Bose–Hubbard model on the square–octagon lattice at fixed chemical potential: moment bootstrap

Each site of the infinite square–octagon lattice (the 4.8.8 tiling, whose squares are joined by link bonds) holds any number of bosons, n = b†b. A site has 2 square bonds and 1 link bond.
H = −Σ_square (b_i†b_j + h.c.) − ½ Σ_link (b_i†b_j + h.c.) + 5 Σ n_i(n_i − 1) − 14 Σ n_i.
Bound e, the lowest energy per site over all particle numbers.

Bounds and proved ranges are rounded outwards (lower ends down, upper ends up). Gaps come from the rounded bounds.

For a first lower bound, dropping (b_i − b_j)†(b_i − b_j) ≥ 0 from every bond leaves 5n(n − 1) − (33/2)n on each site. For n = 0, 1, 2, … this convex function starts 0, −33/2, −23, −39/2, −6, so e ≥ −23.

Trial states give the upper bounds −19.338 from a mean-field product with ⟨n⟩ = 2.04 and |⟨b⟩| = 1.15; −19.574 from a product of clusters of 4 sites.

The bootstrap works with the moments of a large periodic lattice's ground state, which stays a ground state when averaged over the space group, complex conjugation and the global phase. Let 1 be a neighbour of site 0 across a square bond and 2 be a neighbour across a link bond, and average over the choices. Then
e = −14⟨n⟩ + 5⟨b†²b²⟩ − 2⟨b₀†b₁⟩ − ½⟨b₀†b₂⟩.
Minimizing this under constraints that the ground state obeys gives a lower bound. For any operators O, the matrix ⟨O†O′⟩ is positive (positivity), and ⟨[H, O]⟩ = 0 (stationarity). As no O can lower the energy, the matrix G(O, O′) = ½⟨O†[H, O′] + O′†[H, O]⟩ is positive too (stability). For example,
G(b, b) = 14⟨n⟩ − 10⟨b†²b²⟩ + 2⟨b₀†b₁⟩ + ½⟨b₀†b₂⟩
G(b†, b†) = −14 + 6⟨n⟩ + 10⟨b†²b²⟩ − 2⟨b₀†b₁⟩ − ½⟨b₀†b₂⟩
G(n, n) = 2⟨b₀†b₁⟩ + ½⟨b₀†b₂⟩
G(b², b²) = 18⟨b†²b²⟩ − 20⟨b†³b³⟩ + 4⟨b₀†²b₀b₁⟩ + ⟨b₀†²b₀b₂⟩
G(b†b², b†b²) = 4⟨b†²b²⟩ − 16⟨b†³b³⟩ − 10⟨b†⁴b⁴⟩ + 4⟨b₀†²b₀b₁⟩ + ⟨b₀†²b₀b₂⟩ + 2⟨b₀†³b₀²b₁⟩ + ½⟨b₀†³b₀²b₂⟩
G(b†², b†²) = −36 + 48⟨n⟩ + 102⟨b†²b²⟩ + 20⟨b†³b³⟩ − 8⟨b₀†b₁⟩ − 2⟨b₀†b₂⟩ − 4⟨b₀†²b₀b₁⟩ − ⟨b₀†²b₀b₂⟩
G(b, b†b²) = 4⟨b†²b²⟩ − 10⟨b†³b³⟩ + 2⟨b₀†²b₀b₁⟩ + ½⟨b₀†²b₀b₂⟩

The first rung is positivity for the operators 1, b₀², b₀³, and b, b† and n on site 0 and its 3 neighbours. Later rungs add stationarity and stability, which grow with the moments in use, and these groups of operators with their adjoints (not counting any that the first rung has):
hops (6 operators): b_i†b_j, n_j on bonds at site 0
far (48 operators): b within four steps
two-step (16 operators): b_i†b_k for two-step paths that contain site 0
cubics (32 operators): b_i, n_i b_i, n_i b_j, b_i†b_j² on the hops' bonds
pairs (13 operators): b_i², b_i b_j there
quartics (19 operators): b_i†²b_i², b_i†²b_i b_j, n_i n_j there
integers: ⟨O†(n₀ − m)(n₀ − m − 1)O′⟩ is positive, for m = 0…3 and O of degree 2 or less
Each dual certificate is checked in interval arithmetic. Its residual is controlled by a priori bounds ⟨b†ᵏbᵏ⟩ ≤ 2.7, 4.4, 5.4, 4.3, … for k = 1, 2, …, which follow from G(bᵏ, bᵏ) ≥ 0.

Each row keeps the earlier constraints. Where there was a choice, the first column shows the gap that each candidate would leave, and the best was taken. Gaps to −19.574 are relative to the size of the best trial state's hopping energy, which is 3.41.
gap if added | added | moments | largest matrix | e ≥ | gap | seconds (other candidates excluded)
– | first rung | 11 | 5 | −23.113 | 104% | 0.03
– | stationarity and stability | 20 | 5 | −23.113 | 104% | 0.02
hops 23%, far 104%, two-step 65%, cubics 41%, pairs 104%, quartics 65%, integers 100% | hops | 77 | 11 | −20.363 | 23% | 0.04
far 23%, two-step 18%, cubics 18%, pairs 19%, quartics 15%, integers 23% | quartics | 174 | 30 | −20.079 | 15% | 0.1
far 15%, two-step 12%, cubics 13%, pairs 15%, integers 15% | two-step | 247 | 46 | −19.971 | 12% | 0.1
far 11%, cubics 9.6%, pairs 12%, integers 12% | cubics | 436 | 46 | −19.901 | 9.6% | 0.4
far 7.4%, pairs 9.6%, integers 9.3% | far | 1102 | 46 | −19.826 | 7.4% | 3
pairs 7.4%, integers 7.3% | integers | 1110 | 46 | −19.824 | 7.3% | 3
– | pairs | 1110 | 46 | −19.824 | 7.3% | 3
The last rung has 171 stationarity equations. Its gap is 17% without stability, 11% without quartics, 11% without cubics, 10% without hops, 9.4% without two-step, 9.3% without far, 7.9% without stationarity, 7.4% without integers and still 7.3% without pairs.

Some optimal moments of the first and last rungs follow. They are uncertified, and quantities at an optimum use their unrounded values. Extremizing a moment on the last rung, with the energy held below the best trial state's, proves a range for it. A dash marks a first-rung moment that isn't in e.
moment | first rung | last rung | proved range
⟨n⟩ | 2.15 | 2.05 | 1.89 to 2.20
⟨b†²b²⟩ | 2.47 | 2.45 | 1.98 to 2.96
⟨b₀†b₁⟩ | 2.15 | 1.42 | 1.08 to 1.64
⟨b₀†b₂⟩ | 2.15 | 1.25 | 0.48 to 1.58
⟨n₀n₁⟩ | – | 4.09 | 3.47 to 4.70
⟨b†³b³⟩ | – | 1.12 | 0.54 to 1.83
At the last optimum, G(b, b†b²)² ≤ G(b, b) G(b†b², b†b²) reads 4.17² ≤ 7.56 × 5.51. The bounds leave open whether the density is exactly 2. In all, −19.824 ≤ e ≤ −19.574. Fitted to the last rung's moments, the operator A ≈ b₀ − 0.89n₀b₀ − 0.18 Σ_square b_j − 0.21 Σ_link b_j + 0.18n₀ Σ_square b_j + 0.13n₀ Σ_link b_j − 0.045 Σ_square n_j b_j + 0.091 Σ_link n_j b_j has ⟨A†A⟩ = 0.14 before rounding, against 2.0 for its first term alone, so its square is a nearly tight constraint.

With stationarity, stability, hops, quartics and two-step added, at other chemical potentials:
coefficient of Σ n | e ≥ | trial state's e | ⟨n⟩
−9 | −10.89 | −10.57 | 1.27 to 1.77
−23/2 | −15.16 | −14.74 | 1.53 to 2.02
−33/2 | −25.43 | −24.98 | 2.03 to 2.52
−19 | −31.51 | −31.02 | 2.28 to 2.77